Two-dimensional H₂⁺ at a bond length of 1.5 in a trap: finding a lower bound with a short, complete proof

An electron moves in the xz plane around two fixed nuclei on the z axis: A, of charge 1, at z = −0.75, and B, of charge 1, at z = 0.75. Its distances are a from A, b from B and r from the origin. A harmonic trap of frequency 1.5 is centred on the origin. E is the ground-state energy. In atomic units, without the constant Coulomb energy between A and B,
  H = −∇²/2 + V, with V = −1/a − 1/b + 9r²/8.
A large variational calculation gives E ≈ −2.21547 (computed). The task is to prove a lower bound without a basis set.

Use the elliptic coordinates λ = 2(a + b)/3 and μ = 2(a − b)/3, and let p = λ² − μ², so that λ ≥ 1, −1 ≤ μ ≤ 1 and V = 81(−1 + λ² + μ²)/128 − 8λ/(3p). The lowest state is unique and has no nodes, so it is a function of λ and μ that is even in μ. With Δ = ∇²,
  |∇λ|² = 16(λ² − 1)/(9p), |∇μ|² = 16(1 − μ²)/(9p), ∇λ·∇μ = 0, Δλ = 16λ/(9p), Δμ = −16μ/(9p).

The local energy of φ = exp(−S) is
  W = Hφ/φ = V + ΔS/2 − |∇S|²/2.
For any state ψ of this form, integration by parts gives ⟨ψ|H − W|ψ⟩ = ∫|∇ψ − ψ∇φ/φ|²/2 ≥ 0, so E ≥ inf W (Barta's inequality). Here S must be finite inside the region. It may have cusps, but no kink across a line, which would add a delta function to W. To be checked by hand, the proof must be short, so allow at most 20 terms in the numerator of W minus a constant, as one fraction in λ and μ. Limits are for ε → 0⁺. Proved bounds are rounded outwards.

A beam search adds simple terms to S one at a time, within that limit, with constants sized from the variational calculation. At each step it keeps up to three forms of S, judged by their gap to the computed E and the length of the numerator, and in all it tries about 120. The steps below retrace the start of the winning form, and show in hindsight that all but the last fall short of the final bound. Each new term is compared with others that are picked afterwards, from those that do clearly worse, or from the best few of those that are too long for the search.

Start with S = αλ, for which
  W = −8α²(λ² − 1)/(9p) + 81(−1 + λ² + μ²)/128 + 8(α − 3)λ/(9p).
A search over simple configurations finds a few that bound inf W from above.
  At λ = 1 + ε, μ = 1 (at B), εW tends to C₁ = 4α/9 − 4/3, which must not be negative.
  At λ = 1.2, μ = 1 (on the axis, 0.15 from B), W is W₁ = −8α²/9 + 80α/33 − 55981/8800.
So inf W ≤ W₁ + 4C₁ = −8α²/9 + 416α/99 − 308743/26400, which is concave. Whatever the coefficients, that is at most −6.7.

Some candidates for a term βf, with all the coefficients optimized (computed):
  f | terms in the numerator | best β | inf W
  ln(2 + λ + μ) + ln(2 + λ − μ) | 24 | 6.5 | −3.5
  1/λ² | 11 | 0.061 | −7.1
  ln(2 − μ²) | 14 | 0.66 | −3.2
  μ² | 6 | −0.63 | −2.6
The winning form has f = μ², for which Δf = 32(1 − 2μ²)/(9p), so that S = αλ + βμ² and
  W = 16β(1 − μ²)/(9p) − 8α²(λ² − 1)/(9p) + 81(−1 + λ² + μ²)/128 + 8(α − 3)λ/(9p) − 16βμ²/(9p) − 32β²μ²(1 − μ²)/(9p).
A search over simple configurations finds a few that bound inf W from above.
  At λ = 1.1, μ = 0.75 (0.26 from B), W is W₁ = −32α²/111 − 50β²/37 + 3520α/2331 − 800β/2331 − 160776467/39782400.
  At λ = 1.2, μ = 1 (on the axis, 0.15 from B), W is W₂ = −8α²/9 + 80α/33 − 400β/99 − 55981/8800.
So inf W ≤ 3W₁/4 + W₂/4 = −146α²/333 − 75β²/74 + 14860α/8547 − 32500β/25641 − 2696482193/583475200, which is concave. Whatever the coefficients, that is at most −2.5.

Some candidates for a term γf, with all the coefficients optimized (computed):
  f | terms in the numerator | best γ | inf W
  λ² | 7 | 0.27 | −2.33
  μ²/λ² | 13 | 0.080 | −2.49
  λμ² | 10 | no gain (meaning under about 1% of what is left to gain)
  ln(1 + μ²) | 14 | −0.30 | −2.46
  1/(2 + λ + μ) + 1/(2 + λ − μ) | 49 | 1.5 | −2.43
  1/λ² | 11 | 0.12 | −2.43
  1/(3 + μ) + 1/(3 − μ) | 22 | 5.0 | −2.48
The winning form has f = λ², for which Δf = 32(2λ² − 1)/(9p), so that S = αλ + βμ² + γλ².
The winning form has one more term, ln(1 + μ²), which raises inf W to about −2.237 (computed). But no short proof is found beyond this step, so stop here.
This step's optimum has α ≈ 1.34, β ≈ −0.582 and γ ≈ 0.269. To leave room to round the coefficients, aim for E ≥ −2.34. No short proof of that is found, so settle for E ≥ −2.37.

Round the coefficients to fractions one at a time, optimizing the rest again. Repeat with larger denominators, and keep the shortest proof found. With S = 1.325λ − 0.6μ² + 0.275λ²,
  p(V + 2.37) = −8λ/3 + 5559λ²/3200 + 81λ⁴/128 − 5559μ²/3200 − 81μ⁴/128
  pΔS/2 = −22/45 + 53λ/45 + 44λ²/45 + 32μ²/15 − 16/15
  p|∇S|²/2 = 8(53/40 + 11λ/20)²(λ² − 1)/9 + 32μ²(1 − μ²)/25
The variables separate, as p(W + 2.37) = F + G with
  F = 643/600 − 29λ/150 + 40991λ²/28800 − 583λ³/450 + 10481λ⁴/28800
  G = −16/15 − 1697μ²/1920 + 2071μ⁴/3200
Numerically, F is lowest near λ = 1.00, at 1.3700, and G near μ = 0.83, at −1.3684. As p > 0, it is enough to prove F ≥ 1.369 and G ≥ −1.369.
Clearing the denominators of F,
  N = 144000(F − 1.369) = −42816 − 27840λ + 204955λ² − 186560λ³ + 52405λ⁴
Put λ = 1 + v, with v ≥ 0. Then
  N = 144 + 32010v − 40295v² + 23060v³ + 52405v⁴
Rounding each coefficient down gives N ≥ 100Q, where
  Q = 1 + 300v − 500v² + 200v³ + 500v⁴
    Its terms come closest to cancelling near v = 0.61, so try simple squares, including some that are small there, and choose among them by linear programming:
    = 10v(3 + 2v)(3 − 5v)² + 1 + 30v + 220v² + 50v³
Clearing the denominators of G,
  M = 48000(1.369 + G) = 14512 − 42425μ² + 31065μ⁴
Using the symmetry, put μ = 1 − v, with 0 ≤ v ≤ 1. Then
  M = 3152 − 39410v + 143965v² − 124260v³ + 31065v⁴
    Its terms come closest to cancelling near v = 0.17, so try simple squares, including some that are small there, and choose among them by linear programming:
    = 1586(1 − 6v)²(1 − v) + 1130(1 − 6v + 5v²)² + 436(1 − 6v)² + 161v² + 636v³ + 2815v⁴
In the final forms, every term is a product of squares and of factors that are nonnegative in the allowed ranges, so W ≥ −2.37 everywhere, and E ≥ −2.37.